Combining N-representability conditions on a budget: one C=N bond and two lone pairs of the molecule CC=NF with its C1–C2–N–F dihedral at 160°

The molecule C₂H₄FN (SMILES CC=NF, with its heavy atoms numbered from the left), turned about its C2–N bond so that the dihedral C1–C2–N–F is 160° (from 180°). Bond lengths in Å: C2–N 1.26. We keep 8 electrons in 6 localized RHF/cc-pVDZ orbitals, and freeze the other 24. Filled in the mean field: 1 = σ(C2–N), 2 = p(F), 3 = sp(N), 4 = π(C2–N). Empty: 5 = π*(C2–N), 6 = σ*(C2–N).

H = Σ h_pq E_pq + ½ Σ (pq|rs)(E_pq E_rs − δ_qr E_ps), where E_pq = a_p†a_q + b_p†b_q, and a and b annihilate up and down electrons. Our bounds are for this finite model, defined by these rounded integrals, with h_pq = h_qp, (pq|rs) = (qp|rs) = (rs|pq) and all others zero. Repulsion integrals under 5 were replaced by their mean field. All energies are in millihartree.
h11 = −4723, h22 = −3385, h33 = −4038, h44 = −3670, h55 = −3180, h66 = −3110, h12 = −8, h13 = −152, h16 = 461, h23 = 41, h24 = −99, h25 = 20, h26 = −2, h34 = −11, h35 = −10, h36 = 26, h45 = 543, h56 = −4
(11|11) = 859, (11|22) = 308, (11|33) = 524, (11|44) = 593, (11|55) = 560, (11|66) = 742, (22|22) = 894, (22|33) = 323, (22|44) = 296, (22|55) = 287, (22|66) = 297, (33|33) = 786, (33|44) = 500, (33|55) = 470, (33|66) = 514, (44|44) = 525, (44|55) = 507, (44|66) = 553, (55|55) = 535, (55|66) = 558, (66|66) = 704
(13|13) = 23, (14|14) = 78, (15|15) = 26, (16|16) = 161, (25|25) = 11, (34|34) = 43, (35|35) = 44, (36|36) = 31, (45|45) = 150, (46|46) = 33, (56|56) = 43
(11|12) = −8, (11|13) = −19, (11|16) = −62, (11|25) = −22, (11|26) = −5, (11|36) = −42, (11|45) = −45, (22|13) = −7, (22|16) = −37, (22|24) = 5, (22|25) = 69, (22|26) = 13, (22|35) = 5, (22|36) = 15, (22|45) = −55, (33|13) = 32, (33|16) = −123, (33|24) = 13, (33|25) = −11, (33|36) = 34, (33|45) = −168, (44|13) = 5, (44|16) = −46, (44|25) = −19, (44|36) = −20, (44|45) = −56, (55|16) = −6, (55|25) = −22, (55|36) = −23, (66|12) = −6, (66|13) = −16, (66|16) = −34, (66|25) = −23, (66|26) = −6, (66|36) = −33, (66|45) = −23
(13|16) = −21, (13|36) = −7, (13|45) = −24, (14|15) = −8, (14|34) = 26, (14|35) = −33, (14|46) = −6, (14|56) = 51, (15|34) = −17, (15|35) = 12, (15|46) = 29, (16|24) = −10, (16|25) = −5, (16|36) = −21, (16|45) = 118, (24|45) = −14, (25|45) = −6, (34|35) = −42, (34|46) = −14, (34|56) = 12, (35|46) = 8, (35|56) = −20, (36|45) = −22

What is the best lower bound on the energy E of the lowest singlet that we can find, if the conditions that we add to P, Q and G may cost 1200 in all? The variational 2-RDM (two-electron reduced density matrix) lower bound, or bootstrap, is a semidefinite program. Its unknowns are the one- and two-body moments (expectation values), and it minimizes ⟨H⟩ under conditions that the true state meets. The moments that it finds, the minimizer, need not be those of any state. They can be taken real, and averaged over spin rotations. We start with the sum rules ⟨N⟩ = 8, ⟨E_pq N⟩ = 8⟨E_pq⟩ and ⟨S²⟩ = 0, and with ⟨O†O⟩ ≥ 0 for every O that removes two electrons (the P condition), adds two (Q) or moves one (G).

For orbital 1, say, n1 = E11, m1 = 2 − n1, S1 is its spin, and z1, s1 and d1 project on zero, single and double occupation. A configuration lists the number of electrons in each orbital. The upper bound comes from a trial state, here the lowest singlet eigenvector, at −18737.447. Its main configurations, with their weights rounded down, are 222200 95.8%, 222020 2.7%, 122111 0.78%, 022202 0.25%, 221111 0.10%, 220220 0.08%. Numbers are computed in floating point unless they are called proved. Proved bounds are rounded outwards. Unproved energies and gains can be off by 1 in their last digit, as we round them so that they add up. Working uses the printed numbers, an expectation value given without working uses the unrounded moments, and a 0 may be a small number rounded.

P, Q and G give −18739.077, which leaves a gap of 1.630. We show a few of the moments, rounded, in units of 10⁻⁵. We mostly pick ones that differ a lot from the trial state's, or that a test below depends on.
moment | meaning | trial state | minimizer
d5 | π*(C2–N) doubly occupied | 2901 | 3160
m4 | holes in π(C2–N) | 6567 | 6966
z1 | σ(C2–N) empty | 286 | 333
m1n6 | holes in σ(C2–N) times electrons in σ*(C2–N) | 1955 | 2233
m4n5 | holes in π(C2–N) times electrons in π*(C2–N) | 12074 | 13042
S1·S5 | spin correlation of σ(C2–N) and π*(C2–N) | 191 | 241
E54² | a pair from π(C2–N) to π*(C2–N) | −32474 | −33588
Against the trial state, the minimizer changes the terms of H that move no electrons by +2.89. Among the others, it saves most on moving a pair from π(C2–N) to π*(C2–N) (−1.67), then a pair from σ(C2–N) to σ*(C2–N) (−1.50), then two electrons from σ(C2–N) and π(C2–N) to π*(C2–N) and σ*(C2–N) (−0.93).

Erdahl's T1 condition is ⟨O†O + OO†⟩ ≥ 0 for any sum O of products of three annihilators. The three-body terms cancel. T2 is like T1, but for products of a creator followed by two annihilators. The negative eigenvalues of the whole T1 matrix, over spin orbitals, add up to −1223 in those units, with most weight on products of the orbitals 456 (14%), 145 (14%), 156 (13%) and 166 (8%). Those of T2 add up to −9347, led by 5†45 (5%), 4†16 (4%), 4†45 (4%) and 5†56 (4%).

To find the numbered tests, we scan thousands of simple inequalities at the minimizer, and pick a few that it breaks, favouring short ones with a large estimated gain.

(1) X = n6 − m1, the electrons in σ(C2–N) and σ*(C2–N) less 2, takes integer values, so X² ≥ X.
⟨X⟩ = ⟨n6 − m1⟩ = 1697 − 1456 = 241
⟨X²⟩ = ⟨m1 + n6 + 2 z1 + 2 d6 − 2 m1n6⟩ = 1456 + 1697 + 2(333) + 2(406) − 2(2233) = 165
⟨½X(X − 1)⟩ = ½(165) − ½(241) = −38, which is impossible. The trial state gives 65.

(2) The spin of π*(C2–N) can couple to σ(C2–N) only while that holds one electron, and S1·S5 is −¾ in a singlet and ¼ in a triplet. So S1·S5 ≤ ¼ s1.
⟨¼ s1 − S1·S5⟩ = ¼(790) − 241 = −43.5, which is impossible. The trial state gives 13.7.

(3) The spin of σ(C2–N) can couple to π*(C2–N) only while that holds one electron. So S1·S5 ≤ ¼ s5.
⟨¼ s5 − S1·S5⟩ = ¼(842) − 241 = −30.5, which is impossible. The trial state gives 51.

(4) X = m2 + n6 − m1 takes integer values, so X² ≥ X.
⟨X⟩ = ⟨m2 + n6 − m1⟩ = 58 + 1697 − 1456 = 299
⟨X²⟩ = ⟨m1 + m2 + n6 + 2 z1 + 2 z2 + 2 d6 − 2 m1m2 − 2 m1n6 + 2 m2n6⟩ = 1456 + 58 + 1697 + 2(333) + 2(4) + 2(406) − 2(6) − 2(2233) + 2(8) = 235
⟨½X(X − 1)⟩ = ½(235) − ½(299) = −32, which is impossible. The trial state gives 70.

Three sets in braces give the orbitals for each of O's three factors. Doublet or quartet limits O to that spin. We can ask that a few orbitals have a positive reduced density matrix, with only the electron numbers and spins that the other orbitals can complete. Its higher moments are new unknowns, shared with any other condition on those orbitals.
A condition's cost is its number of Lagrange multipliers: one for an equation or inequality, and r(r + 1)/2 for each spin block with r rows, which makes 2034 for P, Q and G. Its least eigenvalue is that of its matrix at the current minimizer, in the moments' units, with a row for each distinct product of operators. Its gain is the rise in the bound when we add it and solve again. A density matrix has a row for each allowed state. Higher moments are chosen to make the least eigenvalue as large as possible, even where kept conditions share them.
These are the candidates, each tried on its own. Some come from the tests. The others are of types drawn at random, with any orbitals picked from many choices for a large estimated gain, at this minimizer or at the one with another candidate added.
condition | cost | least eigenvalue | gain
(a) density matrix of {1,5} | 15 | −22 | 0.023
(b) (4) for every choice of orbitals | 60 | – | 0.040
(c) quartet T1 | 210 | 0.06 | 0.000
(d) density matrices of {1,2,3}, {1,2,4} and {1,4,5} | 273 | −9.4 | 0.063
(e) density matrices of {1,3,5}, {1,3,6} and {1,4,5} | 273 | −9.4 | 0.407
(f) quartet T2 on {1,3,4,6}†{1,5,6}{4,5,6} | 300 | −60 | 0.380
(g) T2 on {4,5,6}†{1,3}{5,6} | 378 | −65 | 0.205
(h) density matrix of {1,3,4,6} | 507 | −4.1 | 0.728

Do the gains add? We try some pairs.
conditions | cost | sum of their gains | gain together
(a) and (e) | 288 | 0.430 | 0.407
(a) and (g) | 393 | 0.228 | 0.205
(a) and (h) | 522 | 0.751 | 0.728
(b) and (d) | 333 | 0.103 | 0.088
(b) and (e) | 333 | 0.447 | 0.407
(c) and (e) | 483 | 0.407 | 0.407
(c) and (f) | 510 | 0.380 | 0.380
(c) and (g) | 588 | 0.205 | 0.205
(d) and (e) | 546 | 0.470 | 0.407
(d) and (h) | 780 | 0.791 | 0.740
(f) and (g) | 678 | 0.585 | 0.497
(g) and (h) | 885 | 0.933 | 0.728
Of these pairs, (g) and (h) overlap most, by 0.205. No pair gains much more than its parts.

These are all the combinations that fit the budget and leave no room for another candidate.
conditions | cost | sum of their gains | gain together
(a), (b), (c), (d), (e) and (f) | 1131 | 0.913 | 0.781
(a), (b), (c), (d) and (g) | 936 | 0.331 | 0.250
(a), (b), (c), (d) and (h) | 1065 | 0.854 | 0.740
(a), (b), (c), (e) and (g) | 936 | 0.675 | 0.459
(a), (b), (c), (e) and (h) | 1065 | 1.198 | 0.741
(a), (b), (c), (f) and (g) | 963 | 0.648 | 0.497
(a), (b), (c), (f) and (h) | 1092 | 1.171 | 0.891
(a), (b), (c), (g) and (h) | 1170 | 0.996 | 0.728
(a), (b), (d), (e) and (g) | 999 | 0.738 | 0.460
(a), (b), (d), (e) and (h) | 1128 | 1.261 | 0.741
(a), (b), (d), (f) and (g) | 1026 | 0.711 | 0.503
(a), (b), (d), (f) and (h) | 1155 | 1.234 | 0.913
(a), (b), (e), (f) and (g) | 1026 | 1.055 | 0.780
(a), (b), (e), (f) and (h) | 1155 | 1.578 | 0.916
(a), (c), (d), (e) and (g) | 1149 | 0.698 | 0.460
(a), (c), (d), (f) and (g) | 1176 | 0.671 | 0.503
(a), (c), (e), (f) and (g) | 1176 | 1.015 | 0.780
(a), (d), (g) and (h) | 1173 | 1.019 | 0.740
(a), (e), (g) and (h) | 1173 | 1.363 | 0.741
(a), (f), (g) and (h) | 1200 | 1.336 | 0.891
(b), (c), (d), (e) and (g) | 1194 | 0.715 | 0.460
We keep (a), (b), (e), (f) and (h). Adding up the separate gains would have made the same choice.

The gap is now 0.714. What is still wrong with the minimizer? The unit is now 10⁻⁴.
moment | meaning | trial state | minimizer
m4 | holes in π(C2–N) | 657 | 671
n5 | electrons in π*(C2–N) | 677 | 694
m4n5 | holes in π(C2–N) times electrons in π*(C2–N) | 1207 | 1239
E54² | a pair from π(C2–N) to π*(C2–N) | −3247 | −3296
E61E54 | electrons from σ(C2–N) to σ*(C2–N) and from π(C2–N) to π*(C2–N) | −1586 | −1644
Against the trial state, the minimizer changes the terms of H that move no electrons by +1.70. Among the others, it saves most on moving two electrons from σ(C2–N) and π(C2–N) to π*(C2–N) and σ*(C2–N) (−1.15), then a pair from π(C2–N) to π*(C2–N) (−0.74).

The negative eigenvalues of T1 add up to −21, led by 456 (29%), 155 (13%), 156 (10%) and 145 (10%). Those of T2 add up to −213, led by 5†45 (9%), 4†45 (9%), 5†46 (7%) and 4†15 (7%).

T2′ extends T2 by letting each of its two squares add its own single annihilators, on any of the same orbitals, to O.
Leaving out each addition in turn would lose 0.000, 0.000, 0.025, 0.175 and 0.137. So (4) for every choice of orbitals, for one, could now be dropped. For comparison, P, Q and G would leave 0.594 with all of T1 at a cost of 2695, or 0.019 with all of T2′ at a cost of 30201.

For the conditions that we kept, the Lagrange multipliers write H as a constant plus terms with nonnegative expectation values (a sum-of-squares certificate, too long to print). Rounding them and the trial state, checking in exact arithmetic and rounding the result outwards proves −18738.162 ≤ E ≤ −18737.447.
Evaluating the certificate in the trial state shows where the remaining gap is, rounded so as to add up: 0.009 in P, 0.072 in Q, 0.535 in G, 0.029 in the density matrices of {1,3,5}, {1,3,6} and {1,4,5}, 0.046 in quartet T2 on {1,3,4,6}†{1,5,6}{4,5,6} and 0.023 in the density matrix of {1,3,4,6}. The other conditions have under 0.001 each.